An infinite doubly bridged ribbon of SrCl₂, with a cell of 7.6 bohr and model ions

The chain runs along x with period a = 7.6 bohr, and each cell holds Sr at (0, 0, 0) and Cl at ±(1/2, 3.65, 0), given as (x/a, y, z) with y and z in bohr. The atoms are clamped model ions, with Z = 2, r_c = 1.95 for Sr, and Z = 7, r_c = 0.74 for Cl. They repel as point charges, and attract an electron by −Z[erf(2r/r_c + 2) + erf(2r/r_c − 2)]/2r. Electrons, N = 16 per cell, move in all of three-dimensional space with kinetic energy p²/2 and repulsion 1/r (atomic units). Bound the ground-state energy per cell, e, in the limit of long periodic supercells.

Bounds are rounded outwards (lower ones down, upper ones up). Gaps and percentages come from the printed numbers.

From below. Replace the repulsion by erf(r/s)/r with s = 1.8, which is smaller and has a positive Fourier transform. Its energy then lies above its tangent at any reference charge (Onsager). Neutralize each ion by Gaussian clouds ∝ exp(−r²/w²), with the charges Sr 2 (w = 3.8); Cl 7 (w = 1.4). The electrons become independent, and a cloud of charge q adds q erf(r/√(w² + s²))/r to its ion's potential, which makes it short-ranged:

r | 0.5 | 1 | 2 | 3 | 5
Sr | 0.46 | 0.36 | −0.030 | −0.17 | −0.037
Cl | 0.90 | −2.6 | −0.75 | −0.15 | −0.0027

The constants per cell are −N/(s√π) = −5.015 for the electrons' self-energy, −21.061 for the clouds', and 1.017 from the leftover repulsions Σqq′ erfc(d/√(w² + w′² + s²))/d between sites at distance d. They come from these pairs, at unrounded d:

pair | d | number per cell | energy
Sr–Cl | 5.269 | 4 | 0.985
Sr–Sr | 7.600 | 1 | 0.030
others | – | – | 0.002

Neumann walls can only lower the levels, so cut space at a centred tube of cross-section 17 × 10. Outside it the potential exceeds −0.046, so nothing there lies below the Fermi level, −0.426. Each screened ion's potential is negative from the walls on, so adding its mirror images lowers the potential inside and makes it periodic. Those bands are certified with 4506 cosine and plane waves, where a Schur complement for the others costs 0.043, and on 16 k-points, where concavity in k costs 0.0053. With both allowances they sum to at least −9.566, and the occupied ones, with all but the farthest waves' part of that complement, are:

band | parity | near k = 0 | sampled range | electrons | energy
1 | even in y, even in z | −1.072 | −1.072 to −1.071 | 2 | −2.142
2 | odd in y, even in z | −1.071 | −1.071 to −1.070 | 2 | −2.141
3 | even in y, even in z | −0.452 | −0.455 to −0.451 | 2 | −0.905
4 | odd in y, even in z | −0.437 | −0.453 to −0.437 | 2 | −0.891
5 | even in y, even in z | −0.439 | −0.451 to −0.439 | 2 | −0.892
6 | odd in y, even in z | −0.437 | −0.437 to −0.436 | 2 | −0.873
7 | even in y, odd in z | −0.431 | −0.431 to −0.429 | 2 | −0.860
8 | odd in y, odd in z | −0.428 | −0.428 to −0.426 | 2 | −0.855
The energies total −9.559. Concavity, the farthest waves and rounding take off another 0.007.

From above. Take Bloch orbitals that vanish on the walls (3958 waves, periodic parts frozen around each of 6 k-points). Confining the electric field to the tube can only raise its energy (Thomson), which bounds the electrostatics by an Ewald sum over mirror images, whose cores only repel. The freezing damps exchange at separation r by no more than a factor 1 − (r/25)², and what lies beyond is negative and dropped.

trial state | kinetic | ions and Hartree ≤ | exchange ≤ | e ≤ | time
unpolarized | 9.908 | −33.069 | −5.434 | −28.59 | 9 s

The lower bound depends on the clouds as follows, each with its own s. The sums list the three constants in the order above, and gaps are relative to the trial state's exchange energy.

clouds | s | constants + bands | e ≥ | gap to −28.59, over 5.434 | time
points (w = 0) | 2.1 | −4.299 − 27.403 + 0.004 − 5.812 | −37.51 | 164% | 7 s
Sr 2 (w = 3.8); Cl 7 (w = 1.4) | 1.8 | −5.015 − 21.061 + 1.017 − 9.566 | −34.63 | 111% | 7 s

At fixed clouds, s trades two losses, measured here in the best trial state: the dropped repulsion erfc(r/s)/r, mirror images included, and the energy of the density's fluctuations about its mean.

s | dropped repulsion | fluctuations | constants + bands | e ≥
0.81 | 0.847 | 6.38 | −11.144 − 26.262 + 0.782 − 1.562 | −38.19
1.3 | 2.13 | 2.85 | −6.944 − 23.752 + 0.876 − 4.079 | −33.90
1.8 | 3.81 | 1.52 | −5.015 − 21.061 + 1.017 − 9.566 | −34.63
2.2 | 5.25 | 0.999 | −4.103 − 19.070 + 1.168 − 14.161 | −36.17
2.7 | 7.03 | 0.638 | −3.343 − 16.889 + 1.409 − 19.466 | −38.29

The walls can also be moved in. The spreads are the electrons' uncertified rms y and z.

tube | potential outside ≥ | e ≥ (Neumann) | spread | e ≤ (Dirichlet) | spread
13 × 6 | −0.52 | −35.66 | some at the floor | −27.78 | 3.63, 1.05
15 × 8 | −0.15 | −34.69 | 3.74, 1.07 | −28.47 | 3.69, 1.17
17 × 10 | −0.046 | −34.63 | 3.73, 1.05 | −28.59 | 3.72, 1.23

So −33.90 ≤ e ≤ −28.59, a gap of 0.332 per electron. Per cell it is 98% of the trial exchange energy and 19% of the upper bound's size. Narrowing the tube to 13 × 6 costs 1.03 below and 0.81 above, and there the proved floor outside, which is not sharp, limits the Fermi level. The scan improves on the first choice, s = 1.8. At s = 1.3 the two losses make up 40.1% and 53.7% of the gap, and the band sum's allowances, 0.031 there, 0.6%, which leaves 5.6% for the rest.